Replacing the long-range repulsion in a C₁₂H₁₀ hydrocarbon with two squares by a short-range lower bound

The molecule is C₁₂H₁₀, with the SMILES C=CC=CC1=CC=C1C1=CC=C1. Its 12 carbons, numbered in that order, have one π orbital each, and the 13 bonds are 1–2–…–12, 5–8 and 9–12. The Hamiltonian is H = −Σ tᵢⱼhᵢⱼ + U Σ nᵢ↑nᵢ↓ + Σ Vᵢⱼ(nᵢ − 1)(nⱼ − 1), where hᵢⱼ = Σσ (c†ᵢσ cⱼσ + h.c.) hops along a bond. The hopping tᵢⱼ is 2.6 eV on 1–2 and 3–4, 2.2 eV on 2–3, 4–5 and 8–9, and 2.4 eV on the other bonds, with U = 8 eV. The geometry is idealized as flat, with bonds of 1.4 Å, regular rings, radial bonds from the rings and 120° angles in the chains; 1–2–3–4, 2–3–4–5, 3–4–5–8 and 5–8–9–10 are trans. The last sum has each pair of atoms once. At r Å apart, Vᵢⱼ is the screened form U/(2√(1 + 0.6117r²)) rounded to 0.01 eV, which at the shortest distances gives 2.70 eV at 1.40 Å, 2.17 eV at 1.98 Å and 1.87 eV at 2.42 Å.

E₀ is the lowest energy of this finite Pariser–Parr–Pople model with 12 π electrons. How much of the repulsion can a short-range model keep, while staying below it as an operator?

Bounds are rounded outwards (lower ones down, upper ones up), and the uniform repulsion W is rounded down. Errors come from the printed numbers.

Up to one-body terms the repulsion is ½Σᵢⱼ Vᵢⱼnᵢnⱼ, with Vᵢᵢ = U. Some of its rows are:
atom 1: 8.00, 2.70, 1.87, 1.31, 1.02, 0.92, 0.76, 0.81, 0.71, 0.60, 0.59, 0.70
atom 2: 2.70, 8.00, 2.70, 1.87, 1.31, 1.09, 0.89, 0.99, 0.87, 0.70, 0.70, 0.86
atom 3: 1.87, 2.70, 8.00, 2.70, 1.87, 1.53, 1.15, 1.28, 1.04, 0.82, 0.79, 0.98
atom 4: 1.31, 1.87, 2.70, 8.00, 2.70, 1.77, 1.42, 1.77, 1.42, 1.03, 0.99, 1.32
atom 5: 1.02, 1.31, 1.87, 2.70, 8.00, 2.70, 2.17, 2.70, 1.77, 1.24, 1.10, 1.42
atom 6: 0.92, 1.09, 1.53, 1.77, 2.70, 8.00, 2.70, 2.17, 1.42, 1.10, 0.93, 1.10

Put xᵢ = nᵢ − 1, so that Σxᵢ = 0; all eigenvalues below are on such neutral vectors. If V − W is positive semidefinite on them, dropping ½x·(V − W)x can only lower the energy. This is Onsager's argument, and it leaves the repulsion W and a one-body potential. The simpler model's ground state, tried in the full H, also gives an upper bound. A uniform on-site W can be as large as V's least eigenvalue, 4.571 eV, whose charge pattern is (0.01, −0.02, 0.10, −0.21, 0.45, −0.26, 0.28, −0.53, 0.45, −0.22, 0.15, −0.20). With W = 4.57 eV, the dropped term's mean in H's numerical ground state is spread over V's eigenvectors as follows.

eigenvalue v | ⟨x²⟩ along it | ½(v − 4.57)⟨x²⟩
4.571 | 0.4942 | 0.0002
4.744 | 0.4435 | 0.039
4.916 | 0.4876 | 0.084
5.129 | 0.4236 | 0.118
5.276 | 0.3778 | 0.133
5.604 | 0.3447 | 0.178
5.841 | 0.2769 | 0.176
6.192 | 0.2433 | 0.197
7.078 | 0.1682 | 0.211
9.747 | 0.0823 | 0.213
11.886 | 0.0329 | 0.120

A small semidefinite program then chooses, for each of three ranges, a W that is positive semidefinite on neutral vectors and makes that mean nearly least, and V − W ⪰ 0 is checked exactly after rounding. The longest-ranged W is not shown. The table has each entry where some W isn't 0.

atom or pair | V | W on-site | W up to one bond
1 | 8.00 | 6.18 | 6.38
2 | 8.00 | 4.15 | 5.38
3 | 8.00 | 4.96 | 5.15
4 | 8.00 | 4.87 | 5.61
5 | 8.00 | 4.21 | 5.18
6 | 8.00 | 4.67 | 5.74
7 | 8.00 | 4.94 | 5.86
8 | 8.00 | 4.39 | 5.23
9 | 8.00 | 4.42 | 5.21
10 | 8.00 | 4.44 | 5.62
11 | 8.00 | 5.11 | 5.98
12 | 8.00 | 4.67 | 5.62
1–2 | 2.70 | 0 | 0.69
2–3 | 2.70 | 0 | 0.19
3–4 | 2.70 | 0 | 0.34
4–5 | 2.70 | 0 | 0.47
5–6 | 2.70 | 0 | 0.30
5–8 | 2.70 | 0 | 0.21
6–7 | 2.70 | 0 | 0.68
7–8 | 2.70 | 0 | 0.39
8–9 | 2.70 | 0 | 0.44
9–10 | 2.70 | 0 | 0.25
9–12 | 2.70 | 0 | 0.29
10–11 | 2.70 | 0 | 0.63
11–12 | 2.70 | 0 | 0.61

Each interacting model's energy is certified by Barta's inequality in Lieb's cone of spin-reflection-positive states, in about 16 s. The best determinant found, which breaks spin symmetry with |n↑ − n↓| up to 0.69, gives −20.360 eV, which is 1.796 eV above the last row's upper bound. Errors are measured from that bound, as shares of this correlation energy.

W | largest eigenvalue of V − W | dropped term's mean in H's state | Σ⟨nᵢ↑nᵢ↓⟩ in the simpler model | E₀ ≥ | E₀ ≤ | lower bound's error
none (Hartree) | 11.89 | 9.183 | degenerate | −34.575 | – | 691%
uniform on-site | 7.32 | 1.469 | 1.90 | −23.770 | −21.993 | 90%
on-site | 7.10 | 1.185 | 1.86 | −23.462 | −22.020 | 73%
up to one bond | 5.53 | 0.476 | 1.76 | −22.663 | −22.123 | 28%
up to two bonds | 2.85 | 0.223 | 1.72 | −22.385 | −22.151 | 13%
all of V | 0.00 | 0.000 | 1.69 | −22.157 | −22.156 | –

Cutting V off in the fluctuations x, while keeping the one-body potential, isn't safe. Taking U alone or U and the bonds' Vᵢⱼ as W leaves least eigenvalues of −3.43 and −3.54 eV in V − W, and gives energies of about −18.383 and −21.886 eV, both above E₀.